Proving Temple's hypothesis for ¹A′, ³A′ and ³A″ in BeH₂⁴⁺ (isosceles triangle with apex angle 45°, R = 1.25 bohr)

Two electrons move in the continuum around fixed nuclei: Be and H(2) are each a distance R from H(1), at an angle of 45°, where R = 1.25. In atomic units Ĥ = h₁ + h₂ + 1/r₁₂, with h = −∇²/2 − 4/r_Be − 1/r_H(1) − 1/r_H(2). Energies omit the nuclear repulsion, 4/0.9567 + 1/1.25 + 4/1.25 ≈ 8.181. The point group is Cs, with Be at (0.31, 0, 0), H(1) at (−0.79, −0.60, 0) and H(2) at (−0.44, 0.60, 0). In each of the sectors ¹A′ (totally symmetric), ³A′ and ³A″ (transforming like z), the levels are E₀ ≤ E₁ ≤ …, with each multiplet counted once. How much repulsion must a bound on E₁ keep for Temple's inequality to bound E₀?

Bounds are rounded outwards (lower ones and ρ down, upper ones up). Gaps and widths come from the printed numbers, and the gaps are rounded up.

For a normalized ψ of K symmetrized correlated Gaussians, λ = ⟨Ĥ⟩ is an upper bound and r = (Ĥ − λ)ψ is the residual. If λ < ρ ≤ E₁, then (Ĥ − E₀)(Ĥ − ρ) ≥ 0, which gives Temple's E₀ ≥ λ − ‖r‖²/(ρ − λ). Even with half its kinetic energy, h is certified to stay above −18.7. So with T the electrons' kinetic energy and any s > 0, Ĥ + c ≥ (T + s)/2 for c = 37.4 + s/2. Dividing the product by Ĥ + c discounts the residual's short wavelengths, and gives the weighted bound E₀ ≥ λ − μ(ρ + c)/(ρ − λ) for a certified μ ≥ 2⟨r|(T + s)⁻¹|r⟩. Both norms are rounded up far enough to cover the rounding of λ.

The states of h below −1.43 are counted by the eigenvalues above 1 of its Birman–Schwinger kernel. Expanding that in 1518 Sturmians, with a bound on the rest, shows that eigenvalue number 15 is at most 0.92, so there are only 14: 10×a′ + 4×a″. Gaussian orbitals |i⟩ approximate those, and 10×a′ + 4×a″ more, marked °, allow for correlation. Bounds on their residuals prove h ≥ Σ eᵢ|i⟩⟨i| − 1.43(1 − P), where P projects on all 28. These are the main ones used below, with their radius about the centre of charge, their mean inverse distance from each kind of centre (which shows where they sit) and their e:

orbital | √⟨r²⟩ | ⟨1/r_Be⟩ | ⟨1/r_H(1)⟩ | ⟨1/r_H(2)⟩ | e
1a′ | 0.518 | 3.98 | 0.81 | 1.07 | −9.866
2a′ | 1.03 | 1.21 | 1.19 | 1.47 | −4.366
3a′ | 1.14 | 1.09 | 1.02 | 1.07 | −3.782
1a″ | 1.18 | 1.12 | 0.72 | 0.85 | −3.469
4a′ | 1.5 | 1.10 | 0.54 | 0.64 | −3.121
5a′ | 1.7 | 0.76 | 0.93 | 0.72 | −2.206
6a′ | 1.9 | 0.68 | 0.66 | 0.74 | −2.062
2a″ | 2.0 | 0.63 | 0.63 | 0.60 | −1.950
3a″ | 2.0 | 0.60 | 0.54 | 0.60 | −1.874
9a′ | 2.6 | 0.55 | 0.49 | 0.52 | −1.766
4a″ | 2.6 | 0.55 | 0.42 | 0.46 | −1.686
12a′° | 1.8 | 1.22 | 0.70 | 0.85 | −0.783
14a′° | 2.0 | 0.77 | 1.27 | 1.24 | −0.578
18a′° | 0.90 | 2.53 | 1.26 | 1.52 | 2.333

Without repulsion a configuration has its bare energy, the sum of its e. A state with an electron outside P is only known to lie above −9.866 − 1.43 = −11.296, a ceiling on every bound from these orbitals. Bazley's projection restores part of the repulsion: by Cauchy–Schwarz, 1/r₁₂ is at least the operator that is (Q r₁₂ Q)⁻¹ on a set Q of configurations and 0 elsewhere, so that replacement lowers every level. A bound is set either by an eigenvalue of the matrix inside Q or by something left outside. Q starts from the lowest two configurations. Each later step adds the lowest one outside if that holds the bound down, and otherwise the one that gains most at that step. The first few give a certificate: with their bare energies D on a diagonal and a rounded matrix M ≥ Q r₁₂ Q, completing squares in D + M⁻¹ − x leaves as many negative ones as there are eigenvalues below x. That is done with the exact M⁻¹ and shown rounded, without terms under 0.0005, and rounding M and x can leave it a little below the table's row for the same configurations. The conclusions use each table's last row, and not these short certificates. Each table also shows how far below λ the two bounds on E₀ fall with that ρ, rounded up.

¹A′ has 20·21/2 (a′⊗a′) + 8·9/2 (a″⊗a″) = 246 configurations. With K = 256 (41 s), λ = −17.3948193, ‖r‖² = 0.974, s = 10, c = 42.4 and μ = 1.97×10⁻⁶.

added to Q | its bare energy | ρ set by | ρ | ρ − λ | Temple gap | weighted gap
nothing |  | 1a′ 2a′ | −14.232 | 3.1628193 | 0.308 | 0.0000176
(1a′)² | −9.866 − 9.866 = −19.732 | 1a′ 2a′ | −14.232 | 3.1628193 | 0.308 | 0.0000176
1a′ 2a′ | −9.866 − 4.366 = −14.232 | 1a′ 3a′ | −13.648 | 3.7468193 | 0.260 | 0.0000152
1a′ 3a′ | −9.866 − 3.782 = −13.648 | Q's matrix | −13.316 | 4.0788193 | 0.239 | 0.0000141
1a′ 6a′ | −9.866 − 2.062 = −11.928 | Q's matrix | −13.300 | 4.0948193 | 0.238 | 0.0000140
1a′ 12a′° | −9.866 − 0.783 = −10.649 | Q's matrix | −13.281 | 4.1138193 | 0.237 | 0.0000140
1a′ 18a′° | −9.866 + 2.333 = −7.533 | Q's matrix | −13.263 | 4.1318193 | 0.236 | 0.0000139
all 246 |  | Q's matrix | −13.156 | 4.2388193 | 0.230 | 0.0000136

Dropping the repulsion already gives ρ > λ. For the first three, with x = −13.317:

rows of M | rows of M⁻¹, to four decimals | diagonal of D + M⁻¹ − x
0.550  −0.119  0.005 | 1.8607  0.1964  −0.0008 | −4.5543
−0.119  1.127  −0.043 | 0.1964  0.9093  0.0337 | −0.0057
0.005  −0.043  1.130 | −0.0008  0.0337  0.8862 | 0.5552

The quadratic form is about −4.554(v₁ − 0.043v₂)² + 0.555(v₃ + 0.061v₂)² + 0.0008v₂². Outside Q nothing is below 1a′ 4a′ at −12.987, so E₁ ≥ −13.317, against the table's −13.316.

³A′ has 20·19/2 (a′⊗a′) + 8·7/2 (a″⊗a″) = 218 configurations. With K = 256 (46 s), λ = −13.300874, ‖r‖² = 1.24, s = 10, c = 42.4 and μ = 1.65×10⁻⁵.

added to Q | its bare energy | ρ set by | ρ | ρ − λ | Temple gap | weighted gap
nothing |  | 1a′ 3a′ | −13.648 | −0.347126 | no bound | no bound
1a′ 2a′ | −9.866 − 4.366 = −14.232 | Q's matrix | −13.403 | −0.102126 | no bound | no bound
1a′ 3a′ | −9.866 − 3.782 = −13.648 | 1a′ 4a′ | −12.987 | 0.313874 | 3.96 | 0.001547
1a′ 4a′ | −9.866 − 3.121 = −12.987 | Q's matrix | −12.819 | 0.481874 | 2.58 | 0.001013
1a′ 9a′ | −9.866 − 1.766 = −11.632 | Q's matrix | −12.800 | 0.500874 | 2.48 | 0.000976
1a′ 14a′° | −9.866 − 0.578 = −10.444 | Q's matrix | −12.788 | 0.512874 | 2.42 | 0.000953
3a′ 4a′ | −3.782 − 3.121 = −6.903 | Q's matrix | −12.781 | 0.519874 | 2.39 | 0.000941
all 218 |  | Q's matrix | −12.724 | 0.576874 | 2.15 | 0.000849

In this order it takes two configurations to lift ρ above λ. For the first three, with x = −12.82:

rows of M | rows of M⁻¹, to four decimals | diagonal of D + M⁻¹ − x
1.206  −0.036  −0.081 | 0.8332  0.0242  0.0493 | −0.5788
−0.036  1.209  0.016 | 0.0242  0.8280  −0.0083 | 0.0000
−0.081  0.016  1.362 | 0.0493  −0.0083  0.7372 | 0.5702

The quadratic form is about −0.579(v₁ − 0.042v₂ − 0.085v₃)² + 0.574(v₃ − 0.011v₂)² + 0.0009v₂². Outside Q nothing is below 1a′ 5a′ at −12.072, so E₁ ≥ −12.82, against the table's −12.819.

³A″ has 20·8 (a′⊗a″) = 160 configurations. With K = 256 (69 s), λ = −12.394957, ‖r‖² = 1.29, s = 10, c = 42.4 and μ = 1.75×10⁻⁵.

added to Q | its bare energy | ρ set by | ρ | ρ − λ | Temple gap | weighted gap
nothing |  | 1a′ 2a″ | −11.816 | 0.578957 | 2.23 | 0.000925
1a′ 1a″ | −9.866 − 3.469 = −13.335 | 1a′ 2a″ | −11.816 | 0.578957 | 2.23 | 0.000925
1a′ 2a″ | −9.866 − 1.950 = −11.816 | 1a′ 3a″ | −11.740 | 0.654957 | 1.97 | 0.000820
1a′ 3a″ | −9.866 − 1.874 = −11.740 | 1a′ 4a″ | −11.552 | 0.842957 | 1.54 | 0.000641
1a′ 4a″ | −9.866 − 1.686 = −11.552 | ceiling | −11.296 | 1.098957 | 1.18 | 0.000496

Dropping the repulsion already gives ρ > λ. For the first three, with x = −11.293:

rows of M | rows of M⁻¹, to four decimals | diagonal of D + M⁻¹ − x
1.202  −0.159  −0.011 | 0.8411  0.0688  0.0050 | −1.2009
−0.159  1.945  −0.009 | 0.0688  0.5198  0.0028 | −0.0032
−0.011  −0.009  1.961 | 0.0050  0.0028  0.5100 | 0.0630

The quadratic form is about −1.201(v₁ − 0.057v₂ − 0.004v₃)² + 0.0630(v₃ + 0.049v₂)² + 0.0006v₂². Outside Q nothing is below 1a′ 4a″ at −11.552, so E₁ ≥ −11.552.

Below, E₀ is enclosed by λ and the smallest gap. Separate Ritz calculations bound E₁ from above. The width of E₀'s enclosure is given relative to the ionization energy (the ion's ground energy, from a separate trial function, less this level's upper bound: −9.864 + 17.394 = 7.530 for ¹A′, −9.864 + 13.300 = 3.436 for ³A′, −9.864 + 12.394 = 2.530 for ³A″).

sector | leading configurations of E₀ → E₁ (uncertified) | E₀ | width | E₁ | E₁ − E₀
¹A′ | (1a′)² (98%) → 1a′ 2a′ (95%) | [−17.3948329, −17.3948193] | 0.00018% | [−13.156, −13.100] | [4.238, 4.295]
³A′ | 1a′ 2a′ (98%) → 1a′ 3a′ (97%) | [−13.301723, −13.300874] | 0.025% | [−12.724, −12.710] | [0.576, 0.592]
³A″ | 1a′ 1a″ (97%) → not identified | [−12.395453, −12.394957] | 0.020% | [−11.296, −11.209] | [1.098, 1.187]

The second Ritz value of ψ's Gaussians, −13.080 in ¹A′, −12.665 in ³A′ and −11.191 in ³A″, is above E₁ and would be a false ρ. The lowest triplet is ³A′, as the same methods give ³A″ ≥ −12.395453.